Bottom of the lowest band, from local energies, in a simple cubic lattice with space group P4̄3m

A particle in the infinite continuum has H = −∇² + V, where

V = −0.3 C₁ − 0.2 C₂ + C₃ + C₄
C₁ = cos x + cos y + cos z
C₂ = cos(x + y) + cos(x − y) + cyclic
C₃ = cos x cos y cos z
C₄ = sin x sin y sin z

Lengths are in units of a/2π and energies of (2πħ/a)²/2m, for a cube of side a. Reciprocal vectors G = (h, j, l) have integer entries, and |G|² = h² + j² + l². Bound the least energy E₀, which is measured from V's mean. “+ cyclic” adds the two images, under x → y → z → x, of all the terms before it in its sum.

Bounds and percentage ranges are rounded outwards (lower limits down, upper ones up). Percentages come from the printed numbers.

Term by term V ≥ −(0.3×3 + 0.2×6 + 1×1 + 1×1) = −4.1, and subdividing the cell proves V ≥ v = −1.31. To improve on E₀ ≥ −1.31, write H = (∇ + ∇S)†·(∇ + ∇S) + ε, with S real and periodic. Here ε = V + ∇²S − |∇S|² is the local energy of exp(−S). The first term is nonnegative and annihilates exp(−S), so min ε ≤ E₀ ≤ max ε (Barta).

Build S from C₁, C₂, C₃ and C₄. Each symmetrized wave C below has −∇²C = tC, so its coefficient in ∇Cᵢ·∇Cⱼ is that in CᵢCⱼ times (tᵢ + tⱼ − t)/2.

wave | t | size at most
C₁ | 1 | 3
C₂ | 2 | 6
C₃ | 3 | 1
C₄ | 3 | 1
C₅ = cos 2x + cos 2y + cos 2z | 4 | 3
C₆ = cos 2x cos y + cos 2x cos z + cyclic | 5 | 6
C₇ = cos 2x cos y cos z + cyclic | 6 | 3
C₈ = sin 2x sin y sin z + cyclic | 6 | 3
C₉ = cos(2x + 2y) + cos(2x − 2y) + cyclic | 8 | 6
C₁₀ = cos 2x cos 2y cos z + cyclic | 9 | 3
C₁₁ = sin 2x sin 2y sin z + cyclic | 9 | 3
C₁₂ = cos 2x cos 2y cos 2z | 12 | 1
C₁₃ = sin 2x sin 2y sin 2z | 12 | 1

C₁² = 3/2 + C₂ + (1/2) C₅, so |∇C₁|² = 3/2 − (1/2) C₅
C₁C₂ = 2 C₁ + 6 C₃ + C₆, so ∇C₁·∇C₂ = 2 C₁ − C₆
C₁C₃ = (1/4) C₂ + (1/2) C₇, so ∇C₁·∇C₃ = (1/4) C₂ − (1/2) C₇
C₁C₄ = (1/2) C₈, so ∇C₁·∇C₄ = −(1/2) C₈
C₂² = 3 + 2 C₂ + 2 C₅ + 4 C₇ + (1/2) C₉, so |∇C₂|² = 6 + 2 C₂ − 4 C₇ − C₉
C₂C₃ = (1/2) C₁ + (1/2) C₆ + (1/2) C₁₀, so ∇C₂·∇C₃ = C₁ − C₁₀
C₂C₄ = (1/2) C₁₁, so ∇C₂·∇C₄ = −C₁₁
C₃² = 1/8 + (1/8) C₅ + (1/16) C₉ + (1/8) C₁₂, so |∇C₃|² = 3/8 + (1/8) C₅ − (1/16) C₉ − (3/8) C₁₂
C₃C₄ = (1/8) C₁₃, so ∇C₃·∇C₄ = −(3/8) C₁₃
C₄² = 1/8 − (1/8) C₅ + (1/16) C₉ − (1/8) C₁₂, so |∇C₄|² = 3/8 − (1/8) C₅ − (1/16) C₉ + (3/8) C₁₂

For S = s₁C₁ + s₂C₂ + s₃C₃ + s₄C₄, ε has mean −1.5 s₁² − 6 s₂² − 0.375 s₃² − 0.375 s₄², and its terms include C₁ times −0.3 − s₁ − 4 s₁s₂ − 2 s₂s₃, C₂ times −0.2 − 2 s₂ − 0.5 s₁s₃ − 2 s₂², C₃ times 1 − 3 s₃ and C₄ times 1 − 3 s₄.

The coefficients −0.3, −0.1, 1/3 and 1/3 would make ∇²S cancel V. Tuned for a term-by-term estimate, S = −0.12 C₁ − 0.1 C₂ + 0.33 C₃ + 0.33 C₄ gives
ε = −0.163275 − 0.162 C₁ − 0.0002 C₂ + 0.01 C₃ + 0.01 C₄ + 0.0072 C₅ + 0.024 C₆ + 0.0004 C₇ − 0.0396 C₈ + 0.0236125 C₉ − 0.066 C₁₀ − 0.066 C₁₁ + 0.081675 C₁₃.
The waves add up to at most 1.4122 in size, so E₀ ≥ −1.576, which is no better than v.

Tuned for the true minimum, S = −0.23 C₁ − 0.067 C₂ + 0.25 C₃ + 0.25 C₄ gives
ε = −0.153159 − 0.09814 C₁ − 0.046228 C₂ + 0.25 C₃ + 0.25 C₄ + 0.02645 C₅ + 0.03082 C₆ − 0.039544 C₇ − 0.0575 C₈ + 0.0123015 C₉ − 0.0335 C₁₀ − 0.0335 C₁₁ + 0.046875 C₁₃.
At (π, π, π), ε ≈ −0.436, and subdivision proves −0.439 ≤ ε ≤ 0.46 everywhere.

Since min ε is concave in S, it can be maximized numerically, and then proved by subdivision. The listed waves join S in order of their terms' sizes in the last ε above. The shortfall is measured from the upper end of −0.2794 ≤ E₀ ≤ −0.2793, which Ritz's method and a Schur complement give in 801 fully symmetric functions (the ground state is positive, so it has that symmetry).

waves in S | rounded coefficients of C₁, C₂, C₃, C₄ | E₀ ≥ | relative shortfall | time
C₁, C₂, C₃ and C₄ | −0.23, −0.068, 0.25, 0.25 | −0.438 | 57% | 0.3 s
+ C₆, C₈ | −0.26, −0.074, 0.22, 0.29 | −0.365 | 31% | 0.5 s
+ C₇, C₁₀, C₁₁ | −0.26, −0.084, 0.28, 0.31 | −0.335 | 20% | 0.6 s
+ C₅, C₉, C₁₂, C₁₃ | −0.30, −0.074, 0.28, 0.31 | −0.315 | 13% | 0.5 s

The dual of the first row minimizes the energy over densities subject only to the uncertainty relation ⟨−∇²⟩ ≥ (1/4) ⟨C₁⟩²/⟨3/2 − (1/2) C₅⟩ and those for other mixtures of C₁, C₂, C₃ and C₄. These means are uncertified:

mean of | relaxed density | ground state
C₁ | 1.3 | 1.0
C₂ | 1.4 | 0.9
C₃ | 0.11 | 0.02
C₄ | −0.12 | −0.06
−∇² | 0.25 | 0.25

Second-order perturbation theory gives −0.3²×(3/2)/1 − 0.2²×3/2 − 1²×(1/8)/3 − 1²×(1/8)/3 ≈ −0.27833, which is provably too high, by 0.34% to 0.39% of |E₀|.